The one-dimensional soft-Coulomb model of [He–He–H]⁺

Four electrons on a continuous line repel by w(r) = 1/√(r² + 2.25), in atomic units. Fixed nuclei of charges 2, 2 and 1 at x = −2, 0 and 2 attract each with v(x) = −2/√((x + 2)² + 2.25) − 2/√(x² + 2.25) − 1/√((x − 2)² + 2.25). E is the lowest singlet. Nuclear repulsion is not included.

Bounds, including those on v, orbital energies and Onsager's cost, are rounded outwards (lower ones down, upper ones up). Gaps and the percentage recovered come from the printed numbers.

Cutting the line at ±12 with Neumann conditions can only lower E, and v ≥ −0.435 outside. With one, two, three or four electrons out there, their repulsion dropped and the rest bounded as below, the energy is at least −5.240 − 0.435 = −5.675, −4.139 − 2 × 0.435 = −5.009, −2.325 − 3 × 0.435 = −3.630 or −4 × 0.435 = −1.740. So a lower bound for |x| < 12 holds on the whole line, up to −5.675.

At the nuclei, v(−2) = −4/3 − 2/√6.25 − 1/√18.25 = −2.367, v(0) = −2/√6.25 − 4/3 − 1/√6.25 = −2.533 and v(2) = −2/√18.25 − 2/√6.25 − 2/3 = −1.935. Inside the cuts, orbitals 1 to 4 have energies of at least −2.325, −1.879, −1.476, −1.137. Dropping w gives E ≥ −2 × 2.325 − 2 × 1.879 = −8.408.

Onsager: w is positive definite, so the four electrons with countercharges 1.5, 1.2 and 0.9 at −2, 0 and 2 have energy ≥ 0, self-terms included. In place of their repulsion, v becomes −0.5/√((x + 2)² + 2.25) − 0.8/√(x² + 2.25) − 0.1/√((x − 2)² + 2.25), at a cost of ½(4 + 1.5² + 1.2² + 0.9²)w(0) + 2.88w(2) + 1.35w(4) ≤ 4.302. The new levels inside the cuts give E ≥ −2 × 0.629 − 2 × 0.382 − 4.302 = −6.324, recovering 85% of w's effect (about 2.45).

A preliminary trial state gives E ≤ −5.95. Bazley's inequality w ≥ P[P(w + c)⁻¹P]⁻¹P − c holds for any projection P and shift c > 0. If P keeps the orbital products with energy under the cutoff −5.95 + 6c, all others stay at or above −5.95, and a finite matrix gives the bound. Projected singly, the pairs in the orbitals (1,1,2,2), even or odd under exchange, would trade means for harmonic means:
pair | number | ⟨w⟩ | 1/⟨1/(w + 0.02)⟩ − 0.02
(1,1) even | 1 | 0.527 | 0.494
(1,2) odd | 3 | 0.447 − 0.073 ≈ 0.374 | 0.346
(1,2) even | 1 | 0.447 + 0.073 ≈ 0.520 | 0.485
(2,2) even | 1 | 0.427 | 0.360
First order is about −8.408 + 0.527 + 3 × 0.374 + 0.520 + 0.427 ≈ −5.812. The cutoff −5.83 keeps 88 singlets and gives −5.959. The best trial state's main configurations in the first eight orbitals have these uncertified weights.
orbitals | energy | in that matrix's lowest state | in the best trial state
(1,1,2,2) | −2 × 2.325 − 2 × 1.879 = −8.408 | 0.7978 | 0.7944
(1,1,2,4) | −2 × 2.325 − 1.879 − 1.137 = −7.666 | 0.1158 | 0.1175
(1,2,2,3) | −2.325 − 2 × 1.879 − 1.476 = −7.559 | 0.0592 | 0.0600
(1,1,3,3) | −2 × 2.325 − 2 × 1.476 = −7.602 | 0.0139 | 0.0142
(1,1,2,3) | −2 × 2.325 − 1.879 − 1.476 = −8.005 | 0.0083 | 0.0084
(1,1,4,4) | −2 × 2.325 − 2 × 1.137 = −6.924 | 0.0012 | 0.0012
(1,2,3,4) | −2.325 − 1.879 − 1.476 − 1.137 = −6.817 | 0.0011 | 0.0012
all others | – | 0.0027 | 0.0031

Rayleigh–Ritz with walls at ±12 gives upper bounds, and gaps are relative to w's effect, 2.45.
c | cutoff | Neumann states | lower | upper | gap | time
0.02 | −5.83 | 88 | −5.9587 | −5.9536 | 0.21% | 0.12 s
0.15 | −5.05 | 254 | −5.9557 | −5.9540 | 0.069% | 0.22 s
0.3 | −4.15 | 655 | −5.95475 | −5.95423 | 0.021% | 0.66 s
With fewer states, Neumann cuts at ±4 give −6.069 inside but only −7.011 outside, and walls there give −5.803. Neumann cuts at ±7 give −5.956 inside but only −6.013 outside, and walls there give −5.953. Altogether −5.95475 ≤ E ≤ −5.95423.

Moving the three nuclei gives:
spacings | nuclear repulsion | that plus E
1, 1 | 6w(1) + 2w(2) = 4.1282 | [−2.43398, −2.43317]
1.5, 1.5 | 6w(1.5) + 2w(3) = 3.4247 | [−2.84694, −2.84629]
2, 2 | 6w(2) + 2w(4) = 2.868165 | [−3.08659, −3.08606]
2.5, 2.5 | 6w(2.5) + 2w(5) = 2.4411 | [−3.20286, −3.20199]
3.5, 3.5 | 6w(3.5) + 2w(7) = 1.8550 | [−3.2491, −3.2480]
The total falls at each step outwards.